Ground state of a quantum tree with six Dirichlet ends

The wires are AB, BC, BD, BE, DF, FG, FI, GH, CO, CO, DO, GO, HO, HO of length 1. On each, the Hamiltonian is −d²/dx². At an end marked O, ψ = 0. At the vertices A to I, ψ is continuous and its outgoing slopes add up to zero. Bound the lowest level λ₁.

Bounds are rounded outwards (lower ones down, upper ones up), and the tabulated energies are rounded up. Gaps come from the printed bounds.

The total length is 14, and cutting AB, BE or FI would isolate a part from O, so rearrangement onto an interval with one free end gives λ₁ ≥ π²/784 ≥ 0.0125.

The torsion function w solves −w″ = 1. Its vertex values, named after the vertices, obey Σ(own − neighbour's)/ℓ = Σℓ/2, summed over a vertex's wires, of lengths ℓ:

2A − 2B = 1
−A + 4B − C − D − E = 2
−2B + 6C = 3
−2B + 6D − 2F = 3
−2B + 2E = 1
−2D + 6F − 2G − 2I = 3
−2F + 6G − 2H = 3
−2G + 6H = 3
−2F + 2I = 1

So (A, B, C, D, E, F, G, H, I) = (254, 225, 104, 172, 254, 204, 120, 69, 233)/58.

wire | ℓ | w, with x from the first end | maximum | ∫w | ∫w²
AB | 1 | 127/29 − x²/2 | 127/29 at A | 4.2126 | 17.769
BC | 1 | 225/58 − 46x/29 − x²/2 | 3.879 at B | 2.9195 | 8.888
BD | 1 | 225/58 − 12x/29 − x²/2 | 3.879 at B | 3.5057 | 12.361
BE | 1 | 225/58 + x − x²/2 | 127/29 at E | 4.2126 | 17.769
DF | 1 | 86/29 + 61x/58 − x²/2 | 102/29 at F | 3.3247 | 11.080
FG | 1 | 102/29 − 55x/58 − x²/2 | 102/29 at F | 2.8764 | 8.450
FI | 1 | 102/29 + x − x²/2 | 4.017 at I | 3.8506 | 14.849
GH | 1 | 60/29 − 11x/29 − x²/2 | 60/29 at G | 1.7126 | 2.999
CO | 1 | 52/29 − 75x/58 − x²/2 | 52/29 at C | 0.9799 | 1.229
CO | 1 | 52/29 − 75x/58 − x²/2 | 52/29 at C | 0.9799 | 1.229
DO | 1 | 86/29 − 143x/58 − x²/2 | 86/29 at D | 1.5661 | 3.187
GO | 1 | 60/29 − 91x/58 − x²/2 | 60/29 at G | 1.1178 | 1.608
HO | 1 | 69/58 − 20x/29 − x²/2 | 1.190 at H | 0.6782 | 0.579
HO | 1 | 69/58 − 20x/29 − x²/2 | 1.190 at H | 0.6782 | 0.579

For a positive function, the least value of −w″/w is a lower bound (Barta), so λ₁ ≥ 1/max w ≥ 0.2283. As a trial state, w gives λ₁ ≤ ∫w/∫w² ≈ 32.615/102.58, at most 0.3180.

Grounding one more vertex (ψ = 0 there) gives a lowest level of at most λ₂. The new torsion function peaks at 3.514 for A, 3.016 for B, 3.724 for C, 13/5 for D, 3.514 for E, 7/2 for F, 77/19 for G, 43/10 for H and 3.925 for I. With D grounded it has A = 13/5, B = 21/10, C = 6/5, E = 13/5, F = 22/13, G = 18/13, H = 25/26, I = 57/26 and peaks at A and at E, so Barta gives λ₂ ≥ 0.384.

With more digits, the energy of w is 32.6149/102.577 ≈ 0.3180, and its variance is 14/102.577 − 0.3180² ≈ 0.0354. Temple's bound is 0.3180 − 0.0354/(0.384 − 0.3180), which leaves nothing. Each further step solves −v″ = w and replaces w by v. The table gives its energy and variance, and Temple's bound both with λ₂ ≥ 0.384 and with λ₂ ≥ 0.583, which an exact count of levels proves.

step | upper | variance | lower, with 0.384 | with 0.583 | smaller gap/upper | time so far
1 | 0.3180 | 0.0354 | no bound | 0.1844 | 42% | <1 ms
2 | 0.3030 | 0.00079 | 0.2932 | 0.3001 | 0.96% | 2 ms
3 | 0.301835 | 9.6×10⁻⁵ | 0.30066 | 0.30149 | 0.11% | 4 ms
4 | 0.3016107 | 2.25×10⁻⁵ | 0.301337 | 0.301530 | 0.027% | 6 ms